The muonic ion pμμ with rounded masses: bounding the mean distance from particle 3 from both sides by a moment bootstrap

Particles 1, 2 and 3 move with masses 1, 1 and 9 and charges −1, −1 and 1, and their centre of mass is at rest. The distances of 1 and 2 from 3 are a and b, and from each other u. Throughout, ∇² stands for Σ∇ᵢ²/mᵢ and ∇f·∇g for Σ∇ᵢf·∇ᵢg/mᵢ, summed over the moving particles. E is the ground-state energy. In units with ħ = 1, in which the Coulomb energy of unit charges at unit distance is 1,
  H = −∇²/2 + V, with V = −1/a − 1/b + 1/u.
Take it as known from a trial state that E ≤ −0.47252. The trial state's other means are not bounds, however. The task is to bound the mean distance from particle 3 in the exact state, without a basis set.

The configurations are |a − b| ≤ u ≤ a + b. The cosines of the triangle's angles at 1, 2 and 3 are c₁ = (a² + u² − b²)/(2au), c₂ = (b² + u² − a²)/(2bu) and c = (a² + b² − u²)/(2ab). The lowest state is unique and has no nodes, so it is a function of a, b and u that is symmetric in a and b. With Δ = ∇²,
  |∇a|² = 10/9, |∇b|² = 10/9, |∇u|² = 2, ∇a·∇b = c/9, ∇a·∇u = c₁, ∇b·∇u = c₂, Δa = 20/(9a), Δb = 20/(9b), Δu = 4/u.
The quantity to bound is the mean of O = a/2 + b/2. In the trial state, which comes from a large variational calculation, this mean is about 3.1 (computed).

Let ψ be the lowest state, ⟨X⟩ the mean of X with weight |ψ|², and g = ∇ ln ψ. For any function f, ⟨f(H − E)⟩ = 0, which after integrating by parts reads
  ⟨f|g|²/2 + f(V − E) − Δf/4⟩ = 0.
For any vector field Y, integrating by parts gives
  ⟨Y·g + div Y/2⟩ = 0,
where div(h∇v) = ∇h·∇v + hΔv. Here Y and ∇f must stay bounded near the charges, have no jumps, and grow at most like a power, so that no boundary term is left. The bootstrap keeps a few of these identities, forgets that they come from a wave function, and allows any probability distribution of the configuration and of g that satisfies them. The bound is the most extreme mean of any allowed distribution. An identity that this distribution already satisfies can't improve it alone. One that it violates may not either, if other distributions tie with it. To prove a bound, add the identities with multipliers, so that f and Y become sums, and κ multiplies the virial theorem, ⟨|g|²/2 − V′/2⟩ = 0, where V′ is the derivative of V with respect to a dilation, which multiplies each term by its degree in length. Completing the square in g gives
  ⟨f(V − E) − κV′/2 − Δf/4 + div Y/2 − |Y|²/(2(f + κ))⟩ ≤ 0, provided that f ≥ 0 and f + κ ≥ 0.
As f ≥ 0, this stays true with E raised to −0.47252. Call the function in these brackets U. Then if O + U ≥ C everywhere, ⟨O⟩ ≥ C, and if O − U ≤ C everywhere, ⟨O⟩ ≤ C. “Proved” means that this was verified rigorously for all configurations by Bernstein subdivision. Proved bounds are rounded outwards. Limits are for ε → 0⁺, and a vanishing probability can still add to a mean that is large there. The distributions are rounded, so they meet even the kept identities only to within about 3% of their terms.

Each round scans a list of 25 simple identities for single additions, taking each f with its matching Y. It also looks for groups, by adding all the identities up to some degree and, if they gain, dropping the least useful in turn. It sets aside additions that gain too little, are numerically doubtful, or would bring more than 8 new identities or 18 in all. Of the rest it keeps the one with the largest estimate of ln(old gap/new gap)/(n + 1), even if another has a better bound. Here n is the number of identities added, and the gap is to the trial state's mean of O. Any other additions shown are picked afterwards, and only if their bounds are worse and don't nearly tie. The tests on the distributions also come afterwards, and play no part in the choice.

First the lower bound. Start with (1) and (2):
  (1) f = 1: ⟨|g|²⟩/2 − ⟨1/a⟩ − ⟨1/b⟩ + ⟨1/u⟩ − E = 0.
  (2) Y = ∇a + ∇b: ⟨∇a·g⟩ + ⟨∇b·g⟩ + 10⟨1/a⟩/9 + 10⟨1/b⟩/9 = 0.
With f = 3 and Y = 3∇a + 3∇b, ⟨O⟩ ≥ 1.34 is proved.

Round 1. Some of the candidate identities:
  (3) The virial theorem, from ⟨[H, G]⟩ = 0 for the generator G of dilations: ⟨|g|²⟩/2 − ⟨1/a⟩/2 − ⟨1/b⟩/2 + ⟨1/u⟩/2 = 0.
  (4) Y = ∇u: ⟨∇u·g⟩ + 2⟨1/u⟩ = 0.
  (5) f = a + b: ⟨(a + b)|g|²⟩/2 − 5⟨1/a⟩/9 − 5⟨1/b⟩/9 − 2 − ⟨a/b⟩ + ⟨a/u⟩ − ⟨b/a⟩ + ⟨b/u⟩ − E⟨a + b⟩ = 0.
  (6) Y = a∇b + b∇a: ⟨b∇a·g⟩ + ⟨a∇b·g⟩ + 10⟨a/b⟩/9 + 10⟨b/a⟩/9 + ⟨c⟩/9 = 0.
  (7) Y = a∇a + b∇b: ⟨a∇a·g⟩ + ⟨b∇b·g⟩ + 10/3 = 0.
  (8) f = u: ⟨u|g|²⟩/2 − ⟨1/u⟩ + 1 − ⟨u/a⟩ − ⟨u/b⟩ − E⟨u⟩ = 0.
  (9) Y = u∇a + u∇b: ⟨u∇a·g⟩ + ⟨u∇b·g⟩ + ⟨c₁ + c₂⟩/2 + 10⟨u/a⟩/9 + 10⟨u/b⟩/9 = 0.
Adding identities to those kept so far would give (computed):
  (3): ⟨O⟩ ≥ 1.70
  (3) and (4): ⟨O⟩ ≥ 1.81
  (4): ⟨O⟩ ≥ 1.45
  (5), (6) and (7): ⟨O⟩ ≥ 1.50
  (8) and (9): ⟨O⟩ ≥ 1.48
Keep (3) and (4). With f = 1.8, Y = 4∇a + 4∇b − 0.3∇u and κ = 4, ⟨O⟩ ≥ 1.78 is proved.
One more round was tried, but did not end in a better proved bound.

Now the upper bound. Start with (1) and (2).
No bound is found with these alone, so the search first adds (10), (11) and (12):
  (10) f = a² + b²: ⟨(a² + b²)|g|²⟩/2 − 10/3 − ⟨a²/b⟩ + ⟨a²/u⟩ − ⟨a⟩ − ⟨b²/a⟩ + ⟨b²/u⟩ − ⟨b⟩ − E⟨a² + b²⟩ = 0.
  (11) Y = a²∇b + b²∇a: ⟨b²∇a·g⟩ + ⟨a²∇b·g⟩ + 10⟨a²/b⟩/9 + 10⟨b²/a⟩/9 + ⟨ac⟩/9 + ⟨bc⟩/9 = 0.
  (12) Y = a²∇a + b²∇b: ⟨a²∇a·g⟩ + ⟨b²∇b·g⟩ + 20⟨a⟩/9 + 20⟨b⟩/9 = 0.
With f = 7.7 + 0.919a² + 0.919b² and Y = (7 + 0.1a² + 0.83b²)∇a + (7 + 0.83a² + 0.1b²)∇b, ⟨O⟩ ≤ 5.4 is proved.
The allowed distribution with the largest ⟨O⟩ is about this one (computed), which no wave function has:
  probability 0.88 at a = 7.56, b = 1.47, u = 9.03 (in line on opposite sides of 3), with g = −0.23∇a − 0.879∇b
  probability 0.12 at a = 21.33, b = 0.93, u = 20.4 (in line on the same side of 3), with g = −0.12∇a − 0.902∇b
  probability 0.16ε² at a = ε + ε², b = ε², u = ε (both at 3, in line on the same side of 3), with g = −0.909∇a − 0.909∇b

Round 1. Some of the candidate identities, tested on this distribution with E = −0.47252:
  (4) as above.
    Here the left side is −0.882 + 0.207 ≈ −0.675.
  (7) as above.
    Here the left side is −1.65 − 1.34 + 3.33 ≈ 0.34.
  (8) as above.
    Here the left side is 4.62 − 0.10 + 1.00 − 1.17 − 8.04 + 4.91 ≈ 1.22.
  (13) Y = u∇u: ⟨u∇u·g⟩ + 3 = 0.
    Here the left side is −6.90 + 3.00 ≈ −3.90.
  (5) as above.
    Here the left side is 4.73 − 0.07 − 0.49 − 2.00 − 7.28 + 0.86 − 0.18 + 0.15 + 5.02 ≈ 0.74.
Adding identities to those kept so far would give (computed):
  (4): ⟨O⟩ ≤ 4.92
  (7): ⟨O⟩ ≤ 5.20
  (4), (5), (8) and (13): ⟨O⟩ ≤ 4.07
Keep (4), (5), (8) and (13). Leaving one of them out would give, for example (computed):
  (4), (8) and (13) alone: ⟨O⟩ ≤ 4.72
  (4), (5) and (8) alone: ⟨O⟩ ≤ 4.31
With f = 6.3 − 1.4a − 1.4b + 1.4u + 1.1666a² + 1.1666b² and Y = (5 + 0.15a² + 1.05b²)∇a + (5 + 1.05a² + 0.15b²)∇b + (0.13u − 1.9)∇u, ⟨O⟩ ≤ 4.11 is proved.

Round 2. Some of the candidate identities:
  (14) Y = a∇u + b∇u: ⟨(a + b)∇u·g⟩ + ⟨c₁ + c₂⟩/2 + 2⟨a/u⟩ + 2⟨b/u⟩ = 0.
  (15) Y = au∇u + bu∇u: ⟨(au + bu)∇u·g⟩ + 3⟨a⟩ + 3⟨b⟩ + ⟨u(c₁ + c₂)⟩/2 = 0.
Adding identities to those kept so far would give (computed):
  (14): no gain (meaning under about 1% of what is left to gain)
  (15): ⟨O⟩ ≤ 3.76
  (7): ⟨O⟩ ≤ 4.03
  (3): no gain
Keep (15). With f = 5.16 − 1.3a − 1.3b + 1.3u + 1.211a² + 1.211b² and Y = (4 + 0.217a² + 1.09b²)∇a + (4 + 1.09a² + 0.217b²)∇b + (−1.44 − 0.09u + 0.023au + 0.023bu)∇u, ⟨O⟩ ≤ 3.78 is proved.
One more round was tried, but did not end in a better proved bound.

Together, 1.78 ≤ ⟨O⟩ ≤ 3.78.